Weighted clusters for the spin-1/2 XXZ model on the stacked honeycomb lattice, J = (0.4, 1), Δ = 1.5

Spins 1/2 sit on the infinite stacked honeycomb lattice (identical layers directly above each other). Its 3D cell has two sites (A1, A2), and A2(−1,0,0) is A2 shifted by (−1,0,0) cells. Each cell's five bonds form two symmetry classes:
class 1, J₁ = 0.4: A1–A2, A1–A2(−1,0,0), A1–A2(0,−1,0) (in a layer, making sheets)
class 2, J₂ = 1: A1–A1(0,0,1), A2–A2(0,0,1) (between layers, making chains)
H = Σ J (SˣᵢSˣⱼ + SʸᵢSʸⱼ + Δ SᶻᵢSᶻⱼ) counts each bond once, with Δ = 1.5 and ħ = 1. Bound the ground-state energy per site, e.

Bounds are rounded outwards (lower ones down, upper ones up). Unless stated otherwise, gaps and percentages come from the printed numbers.

Let t₁, t₂ be the means of ⟨SˣSˣ + SʸSʸ⟩ over each class and z₁, z₂ those of ⟨SᶻSᶻ⟩ over each class. Then e = 0.6 t₁ + t₂ + 0.9 z₁ + 1.5 z₂. One bond splits by its total Sᶻ, with levels −0.35, 0.05, 0.15 in class 1; −0.875, 0.125, 0.375 in class 2. Term by term, e ≥ −(3/2) × 0.35 − 0.875 = −1.4000.

Any state bounds e from above. These repeat a unit along the given cell vectors, perhaps with commuting or disjoint gates on top, so that interval arithmetic can evaluate them on the infinite lattice.
optimized unit | repeated by | e ≤
four unentangled spins | (1,0,0) (0,1,0) (0,0,2) | −0.6 + 10⁻⁶
four spins with 10 commuting gates exp(−iθSᶻSᶻ), one a bond, in local axes | (1,0,0) (0,1,0) (0,0,2) | −0.6828
two 10-site clusters | (2,−1,−2) (1,0,2) (1,−2,0) | −0.6662
one 8-site cluster joined by two 4-site gates | (1,0,0) (0,1,0) (0,0,4) | −0.6829

For Anderson's cluster bound, spread one cell's total couplings, 1.2 for t₁, 2 for t₂, 1.8 for z₁ and 3 for z₂, over the matching terms in a cluster, to make an operator W. Averaged over its symmetry copies, ⟨W⟩ = 2e in the ground state, so e ≥ λ/2 for its lowest eigenvalue λ. The weights can be tuned, and other terms added with weights that cancel over equivalent places, since neither changes that average. These are six of 42 clusters tried with tuned weights, each the best trade-off of bound and simplicity in its size range, except V, picked as a weaker contrast:
I, A1 with four of its five neighbours: A1, A2(−1,0,0), A2(0,−1,0), A1(0,0,1), A1(0,0,−1)
II, A1 with its five neighbours: A1, A1(0,0,1), A1(0,0,−1), A2, A2(−1,0,0), A2(0,−1,0)
III, A1 with its five neighbours and two further sites: A1, A1(0,0,1), A1(0,0,−1), A1(0,0,2), A1(0,0,−2), A2, A2(−1,0,0), A2(0,−1,0)
IV, a class-2 bond with its eight neighbours and two further sites: A1, A1(0,0,1), A1(0,0,−1), A1(0,0,2), A1(0,0,−2), A1(0,0,3), A2, A2(−1,0,0), A2(0,−1,0), A2(0,0,1), A2(−1,0,1), A2(0,−1,1)
V, A1 with its five neighbours and six further sites: A1, A1(0,0,1), A1(0,0,−1), A1(0,0,2), A1(0,0,−2), A1(0,0,3), A1(0,0,−3), A1(0,0,4), A1(0,0,−4), A2, A2(−1,0,0), A2(0,−1,0)
VI, A1 with its five neighbours and eight further sites: A1, A1(0,0,1), A1(0,0,−1), A1(0,0,2), A1(0,0,−2), A2, A2(−1,0,0), A2(0,−1,0), A2(0,0,1), A2(0,0,−1), A2(−1,0,1), A2(−1,0,−1), A2(0,−1,1), A2(0,−1,−1)

The table has certified lower bounds on e, with the number of free weights in brackets. The gap is from a row's best bound to the best trial state's energy, relative to that energy's magnitude, 0.6829.
cluster | sites | bonds by class | equal weights | tuned weights | added pair terms | added four-site terms | gap | seconds
I | 5 | 2+2 | −0.7657 | none free | none free | none free | 12% | <0.1
II | 6 | 3+2 | −0.7528 | none free | none free | none free | 10% | <0.1
III | 8 | 3+4 | −0.8137 | −0.7273 (2) | −0.7243 (4) | −0.7232 (6) | 5.9% | 0.5
IV | 12 | 6+8 | −0.8149 | −0.7077 (6) | −0.7049 (14) | −0.7047 (125) | 3.2% | 7
V | 12 | 3+8 | −0.8104 | −0.7268 (6) | −0.7172 (24) | not run | 5.0% | 3
VI | 14 | 9+10 | −0.7391 | −0.6994 (6) | −0.6941 (18) | not run | 1.6% | 8
On VI, tuned weights close 71% of the gap from −0.7391 and added pair terms 9.4%.

Number the sites of VI from 1 to 14. Each row's terms share its weight evenly.
for | terms | equal weight | mean in a ground state of that W | tuned weight
t₁ | 1–6, 1–7, 1–8 | 0.4 | −0.089 | 0.67
t₁ | 2–9, 2–11, 2–13, 3–10, 3–12, 3–14 | 0.8 | −0.098 | 0.53
t₂ | 1–2, 1–3 | 0.4 | −0.125 | 1.05
t₂ | 2–4, 3–5 | 0.4 | −0.204 | 0.53
t₂ | 6–9, 6–10, 7–11, 7–12, 8–13, 8–14 | 1.2 | −0.233 | 0.42
z₁ | 1–6, 1–7, 1–8 | 0.6 | −0.171 | 1.37
z₁ | 2–9, 2–11, 2–13, 3–10, 3–12, 3–14 | 1.2 | −0.184 | 0.43
z₂ | 1–2, 1–3 | 0.6 | −0.195 | 2.95
z₂ | 2–4, 3–5 | 0.6 | −0.224 | 0.14
z₂ | 6–9, 6–10, 7–11, 7–12, 8–13, 8–14 | 1.8 | −0.210 | −0.09
Equal weights let t₂ be −0.233 on 6–9 but −0.125 on the equivalent 1–2. Tuning gives these two terms the weights 0.070 and 0.53, and both means become −0.176 in a mixture of the tuned W's lowest states. For total Sᶻ = 0, 1, 2, 3, 4, W's lowest levels are −1.3982, −1.3986, −1.3986, −1.3046, −1.2492, and no other sector goes below the least of them. With these rounded weights, interval Cholesky factorization proves W ≥ −1.3987, so e ≥ −0.6994.

That optimum still tells apart operators that the lattice makes equivalent. Added terms equalize the sets (a), (b) and (c) in turn, each the best of up to four tried, using six of the twelve further free weights.
set | added terms | mean just before its turn | weight
(a) | Sᶻ₁Sᶻ₉, Sᶻ₁Sᶻ₁₀, Sᶻ₁Sᶻ₁₁, Sᶻ₁Sᶻ₁₂, Sᶻ₁Sᶻ₁₃, Sᶻ₁Sᶻ₁₄ | 0.176 | −0.72
(a) | Sᶻ₂Sᶻ₆, Sᶻ₂Sᶻ₇, Sᶻ₂Sᶻ₈, Sᶻ₃Sᶻ₆, Sᶻ₃Sᶻ₇, Sᶻ₃Sᶻ₈ | 0.176 | −0.01
(a) | Sᶻ₄Sᶻ₉, Sᶻ₄Sᶻ₁₁, Sᶻ₄Sᶻ₁₃, Sᶻ₅Sᶻ₁₀, Sᶻ₅Sᶻ₁₂, Sᶻ₅Sᶻ₁₄ | 0.189 | 0.73
(b) | SˣSˣ + SʸSʸ on 1–9, 1–10, 1–11, 1–12, 1–13, 1–14 | 0.035 | −0.58
(b) | SˣSˣ + SʸSʸ on 2–6, 2–7, 2–8, 3–6, 3–7, 3–8 | 0.041 | 0.44
(b) | SˣSˣ + SʸSʸ on 4–9, 4–11, 4–13, 5–10, 5–12, 5–14 | 0.054 | 0.14
(c) | SˣSˣ + SʸSʸ on 1–4, 1–5 | 0.038 | −0.1
(c) | SˣSˣ + SʸSʸ on 2–3 | 0.039 | −0.02
(c) | SˣSˣ + SʸSʸ on 9–10, 11–12, 13–14 | 0.056 | 0.12
The ten earlier weights are now 0.58, 0.62, 1.22, 0.4, 0.38, 1.12, 0.68, 2.59, 0.79, −0.38. With this rounding, W ≥ −1.3901, so e ≥ −0.6951, a gain of 0.0043. With unrounded weights, the three steps bring 45%, 42% and 13% of the gain. The table's −0.6941 comes from a separate certificate, with all 18 free weights tuned to seven decimals.

The best lower bound is the table's entry for VI with added pair terms, whose certificate isn't printed. So −0.6941 ≤ e ≤ −0.6829, which is 0.0829 to 0.0941 below the unentangled state's −0.6. Quantum Monte Carlo on 864 sites at temperature 1/40 gives an uncertified −0.6885 ± 0.0002, 50% of the way from the lower bound to the upper.
uncertified mean | optimum of cluster VI | best trial state | difference × coefficient in e
t₁ | −0.0687 | −0.0316 | 0.0223
t₂ | −0.1606 | −0.1420 | 0.0186
z₁ | −0.1918 | −0.2059 | −0.0127
z₂ | −0.2131 | −0.2245 | −0.0171
The last column adds up to 0.0111, which differs from cluster VI's gap of 0.0112 owing to rounding.

Retuning cluster IV, without added terms, at other values of Δ gives these bounds, beside its uncertified means:
Δ | e ≥ | t₁ | t₂ | z₁ | z₂
0 | −0.4596 | −0.26 | −0.30 | −0.03 | −0.07
0.5 | −0.5070 | −0.23 | −0.31 | −0.04 | −0.09
1 | −0.5816 | −0.18 | −0.28 | −0.09 | −0.14
2 | −0.8749 | −0.06 | −0.13 | −0.21 | −0.23
2.5 | −1.0579 | −0.04 | −0.10 | −0.23 | −0.24
3.5 | −1.4401 | −0.02 | −0.07 | −0.24 | −0.24
Used as a trial state at another Δ, the original ground state has energy e + (0.6 z₁ + z₂)(Δ − 1.5), which can't be below that row's bound. Since e ≤ −0.6829, Δ = 2.5 gives 0.6 z₁ + z₂ ≥ (−1.0579 + 0.6829)/1 ≥ −0.375 and Δ = 1 gives 0.6 z₁ + z₂ ≤ (−0.5816 + 0.6829)/(−0.5) ≤ −0.202.